A one-dimensional cluster A₂B₂ with contact forces

The real line holds two bosons A of mass 2 and two bosons B of mass 1. H = Σpᵢ²/2mᵢ + Σgᵢⱼδ(xᵢ − xⱼ) over six pairs (ħ = 1), where g(AA) = −2, g(AB) = −3 and g(BB) = −1. Is A₂B₂ stable, and where is the bottom E of its spectrum?

Decimal bounds, including those on the margin of stability, are rounded outwards (lower ones down, upper ones up). Percentages come from the printed bounds.

A pair of reduced mass μ has the cusp exp(−κ|x|), with κ = −μg: κ(AA) = 2 × 1 = 2, κ(AB) = 3 × 2/3 = 2 and κ(BB) = 1 × 1/2 = 1/2. So A₂ is bound at −½ × 2 × 2 = −2, AB is bound at −½ × 2 × 3 = −3 and B₂ is bound at −½ × 1/2 × 1 = −1/4.

Hall–Post: the internal kinetic energy is the sum of the pairs' relative ones with weights (mᵢ + mⱼ)/6, and each weight divides that pair's energy. That gives E ≥ −2/(2/3) − 4 × 3/(1/2) − (1/4)/(1/3) = −111/4 = −27.7500.

Barta: E is at least the least Hψ/ψ of any positive ψ. The product ψ of the six cusps cancels every δ, and decays in each gap at the rate a = Σκ of the pairs spanning it. With vᵢ = −∂ᵢ ln ψ/mᵢ, the four orderings up to reflection have
ordering | a | v | Hψ/ψ = −Σ½mv² | probability
AABB | 6, 8, 9/2 | −3, −1, 7/2, 9/2 | −9 − 1 − 49/8 − 81/8 = −105/4 | 39/137
ABAB | 6, 13/2, 9/2 | −3, −1/2, 1, 9/2 | −9 − 1/8 − 1 − 81/8 = −81/4 | 48/137
ABBA | 6, 13/2, 6 | −3, −1/2, 1/2, 3 | −9 − 1/8 − 1/8 − 9 = −73/4 | 18/137
BAAB | 9/2, 13/2, 9/2 | −9/2, −1, 1, 9/2 | −81/8 − 1 − 1 − 81/8 = −89/4 | 32/137
The least value, in AABB, proves E ≥ −105/4 = −26.2500. The probabilities go as 1/Πa, halved for ABBA and BAAB with no separate mirror image, and averaging gives E ≤ −12145/548 ≤ −22.1624.

The v need not be a gradient. Squaring ∂ᵢ + mᵢvᵢ proves E ≥ −max Σ½mv² whenever the separation speeds of two neighbours, before and after their exchange, add up to at least −2g: 4 for AA, 6 for AB and 2 for BB. The optimum rounds to this, with v reversed and negated in mirror images.
ordering | v | Σ½mv²
AABB | −2.83, −0.83, 3.15, 4.15 | 22.2703
ABAB | −3.2, −0.71, 1.31, 4.49 | 22.2882
ABBA | −3.32, −0.5, 0.5, 3.32 | 22.2948
BAAB | −4.51, −1, 1, 4.51 | 22.3401
In ABAB, for instance, AB has 2.49 + 3.51 = 6 with BAAB, BA has 2.02 + 3.98 = 6 with AABB and AB has 3.18 + 2.82 = 6 with ABBA. Hence E ≥ −22.3401.

For an upper bound, let the rate in a gap depend freely on the two groups that it separates: a = 6.1 for A–AB₂, 4.4 for B–A₂B, 7.7 for A₂–B₂ and 6.7 for AB–AB.
ordering | probability | v | Σ½mv² | contacts Σga
AABB | 0.2976 | −3.05, −0.8, 3.3, 4.4 | 25.07 | −12.2 − 23.1 − 4.4 = −39.7
ABAB | 0.3420 | −3.05, −0.6, 1.15, 4.4 | 20.49 | −18.3 − 20.1 − 13.2 = −51.6
ABBA | 0.1233 | −3.05, −0.6, 0.6, 3.05 | 18.97 | −18.3 − 6.7 − 18.3 = −43.3
BAAB | 0.2371 | −4.4, −1.15, 1.15, 4.4 | 22.01 | −13.2 − 13.4 − 13.2 = −39.8
The unrounded entries give E ≤ −22.2160, and sums of 3, 8 and 24 such functions, with identical particles told apart and then symmetrized, give −22.2305, −22.2464 and −22.2498 (0.59 s).

Against E ≤ −22.2498, relative gaps are 25% for Hall–Post, 18% for Barta and 0.20% for the unrounded v, whose bound is −22.2954 (7 ms). Uncertified, the optimum's multipliers (and the trial state) give probability 0.331 (0.341) to ABAB, 0.322 (0.309) to AABB and 0.235 (0.233) to BAAB, the trial state's three likeliest orderings, while ⟨δ⟩ is 3.35 (3.40) for AA, 2.98 (2.96) for AB and 2.14 (2.15) for BB.

The same bound on the fragments gives thresholds of at least −10.7621 for B + A₂B, at least −7.3960 for A + AB₂, −6 for AB + AB and −9/4 for A₂ + B₂. So A₂B₂ is stable, by at least 11.4877, or about 52% of |E|.